Testing a bound from the variance for a well with exponential walls

(a) A particle on the line has H = −d²/dx² + V with V = (1/4)e^(−2x) − (1/4)e^x + (1/2)e^(2x) (ħ²/2m = 1). E₀ is its lowest energy. Put y = e^(−x) > 0, so that y′ = −y and V = y²/4 − 1/(4y) + 1/(2y²). The state ψ = (1 − 2y)φ with φ = y³ e^(−3y) has mean energy η and variance σ². Let C = η − σ²/5, which is Temple's formula with the gap above φ in the Morse problem whose lowest state is φ. Prove or refute the claim E₀ ≥ C.
(b) A particle on the line has H = −d²/dx² + V with V = (1/4)e^(−2x) − (1/4)e^x + 9e^(2x) (ħ²/2m = 1). Put y = e^(−x) > 0, so that y′ = −y and V = y²/4 − 1/(4y) + 9/y². The state ψ = (1 − y/2)φ with φ = y³ e^(−y) has mean energy η and variance σ². Let C = η − σ. The rest is as in (a).

Bounds are rounded outwards (lower ones down, upper ones up), energy variances are rounded up, and in the proof C is rounded towards E₀. Percentages come from the rounded numbers as printed.

(a) For ψ = (1 − 2y)φ with φ = y³ e^(−3y), (H − 4)ψ = (35y³/2 − 251y²/4 + 61y − 25/2 − 5/(4y) + 1/(2y²))φ. Averaging over the normalized φ², ⟨yⁿ⁺¹⟩/⟨yⁿ⟩ = (n + 6)/6, so ⟨1/y⁴⟩ = 54/5, ⟨1/y³⟩ = 18/5, ⟨1/y²⟩ = 9/5, ⟨1/y⟩ = 6/5, ⟨y⟩ = 1, ⟨y²⟩ = 7/6, ⟨y³⟩ = 14/9, ⟨y⁴⟩ = 7/3, ⟨y⁵⟩ = 35/9 and ⟨y⁶⟩ = 385/54. Then
  ‖ψ‖² = ⟨4y² − 4y + 1⟩ = 14/3 − 4 + 1 = 5/3
  (ψ, (H − 4)ψ) = ⟨−35y⁴ + 143y³ − 739y²/4 + 86y − 10 − 9/(4y) + 1/(2y²)⟩ = −245/3 + 2002/9 − 5173/24 + 86 − 10 − 27/10 + 9/10 = −203/360
  ‖(H − 4)ψ‖² = ⟨1225y⁶/4 − 8785y⁵/4 + 97161y⁴/16 − 8093y³ + 5246y² − 10805y/8 − 59 + 369/(4y) − 175/(16y²) − 5/(4y³) + 1/(4y⁴)⟩ = 471625/216 − 307475/36 + 226709/16 − 113302/9 + 18361/3 − 10805/8 − 59 + 1107/10 − 315/16 − 9/2 + 27/10 = 24407/1080
so η = 4 + (−203/360)/(5/3) = 2197/600 and σ² = (24407/1080)/(5/3) − (203/600)² < 13.5. Exactly, σ² = 537799/40000, so C = 2197/600 − (537799/40000)/5 < 0.98. Temple's inequality would need a proof that the rest of the spectrum lies above 2197/600 + 5 = 5197/600.

For real W(x), integrating ‖ψ′ + Wψ‖² by parts gives H = A†A + U, with A = d/dx + W and U = V + W′ − W². As A†A ≥ 0, E₀ ≥ inf U, and a number lies under U if the difference can be written with no negative term. With W = by + a/y, U = (1/4 − b²)y² − by − 2ab + (a − 1/4)/y + (1/2 − a²)/y², and inf U is largest near a = 0.707 and b = −0.500. For W = 2/(3y) − y/2,
  W′ = y/2 + 2/(3y) and W² = y²/4 − 2/3 + 4/(9y²)
  U = y/2 + 2/3 + 5/(12y) + 1/(18y²)
  y²(U − 13/8) = y³/2 − 23y²/24 + 5y/12 + 1/18 = (y − 1)²(y/2 + 1/24) + 1/72 ≥ 0
so E₀ ≥ 13/8 > 1.62. That exceeds C, so the claim is true here.

Upper bound. The mean energy of any trial state is at least E₀. Take ψ = φ = y² e^(−3y/2), so that ψ′/φ = 3y/2 − 2. Averaging over the normalized φ², ⟨yⁿ⁺¹⟩/⟨yⁿ⟩ = (n + 4)/3, so ⟨1/y²⟩ = 3/2, ⟨1/y⟩ = 1, ⟨y⟩ = 4/3 and ⟨y²⟩ = 20/9. Then
  kinetic = ⟨9y²/4 − 6y + 4⟩ = 5 − 8 + 4 = 1
  potential = ⟨y²/4 − 1/(4y) + 1/(2y²)⟩ = 5/9 − 1/4 + 3/4 = 19/18
and E₀ ≤ 1 + 19/18 = 37/18 < 2.06.

So 1.62 ≤ E₀ ≤ 2.06, a gap of 32% of the zero-point energy (1.37). Numerically (uncertified) E₀ ≈ 1.859. On the same scale the lower bound misses it by 17%, and the upper by 15%. C ≈ 0.973 lies below the numerical E₀ by 65% of that scale. The next level is near 4.95, against η ≈ 3.66.

(b) For ψ = (1 − y/2)φ with φ = y³ e^(−y), (H − 11)ψ = (3y³/8 − 21y²/4 + 41y/2 − 159/8 − 19/(4y) + 9/y²)φ. Averaging over the normalized φ², ⟨yⁿ⁺¹⟩/⟨yⁿ⟩ = (n + 6)/2, so ⟨1/y⁴⟩ = 2/15, ⟨1/y³⟩ = 2/15, ⟨1/y²⟩ = 1/5, ⟨1/y⟩ = 2/5, ⟨y⟩ = 3, ⟨y²⟩ = 21/2, ⟨y³⟩ = 42, ⟨y⁴⟩ = 189, ⟨y⁵⟩ = 945 and ⟨y⁶⟩ = 10395/2. Then
  ‖ψ‖² = ⟨y²/4 − y + 1⟩ = 21/8 − 3 + 1 = 5/8
  (ψ, (H − 11)ψ) = ⟨−3y⁴/16 + 3y³ − 31y²/2 + 487y/16 − 35/2 − 37/(4y) + 9/y²⟩ = −567/16 + 126 − 651/4 + 1461/16 − 35/2 − 37/10 + 9/5 = −11/40
  ‖(H − 11)ψ‖² = ⟨9y⁶/64 − 63y⁵/16 + 687y⁴/16 − 7365y³/32 + 5003y²/8 − 3033y/4 + 6769/64 + 8925/(16y) − 5363/(16y²) − 171/(2y³) + 81/y⁴⟩ = 93555/128 − 59535/16 + 129843/16 − 154665/16 + 105063/16 − 9099/4 + 6769/64 + 1785/8 − 5363/80 − 57/5 + 54/5 = 7377/640
so η = 11 + (−11/40)/(5/8) = 264/25 and σ² = (7377/640)/(5/8) − (11/25)² < 18.3. Exactly, σ² = 182489/10000, so C = 264/25 − √(182489/10000) > 6.28. Some point of the spectrum lies within σ of η, but it need not be the lowest.

Take ψ = φ = y³ e^(−y), so that ψ′/φ = y − 3. Averaging over the normalized φ², ⟨yⁿ⁺¹⟩/⟨yⁿ⟩ = (n + 6)/2, so ⟨1/y²⟩ = 1/5, ⟨1/y⟩ = 2/5, ⟨y⟩ = 3 and ⟨y²⟩ = 21/2. Then
  kinetic = ⟨y² − 6y + 9⟩ = 21/2 − 18 + 9 = 3/2
  potential = ⟨y²/4 − 1/(4y) + 9/y²⟩ = 21/8 − 1/10 + 9/5 = 173/40
and E₀ ≤ 3/2 + 173/40 = 233/40 < 5.83. That is less than C, so the claim is false.

A valid lower bound. With W = by + a/y, U = (1/4 − b²)y² − by − 2ab + (a − 1/4)/y + (9 − a²)/y², and inf U is largest near a = 3.00 and b = −0.500. For W = 3/y − y/2,
  W′ = y/2 + 3/y and W² = y²/4 − 3 + 9/y²
  U = y/2 + 3 + 11/(4y)
  y(U − 16/3) = y²/2 − 7y/3 + 11/4 = (1/2)(y − 7/3)² + 1/36 ≥ 0
so E₀ ≥ 16/3 > 5.33.

So 5.33 ≤ E₀ ≤ 5.83, a gap of 19% of the zero-point energy (2.67). Numerically (uncertified) E₀ ≈ 5.568. On the same scale the lower bound misses it by 8.9%, and the upper by 9.8%. C ≈ 6.288 lies above the numerical E₀ by 27% of that scale. The next level is near 11.3, against η ≈ 10.6.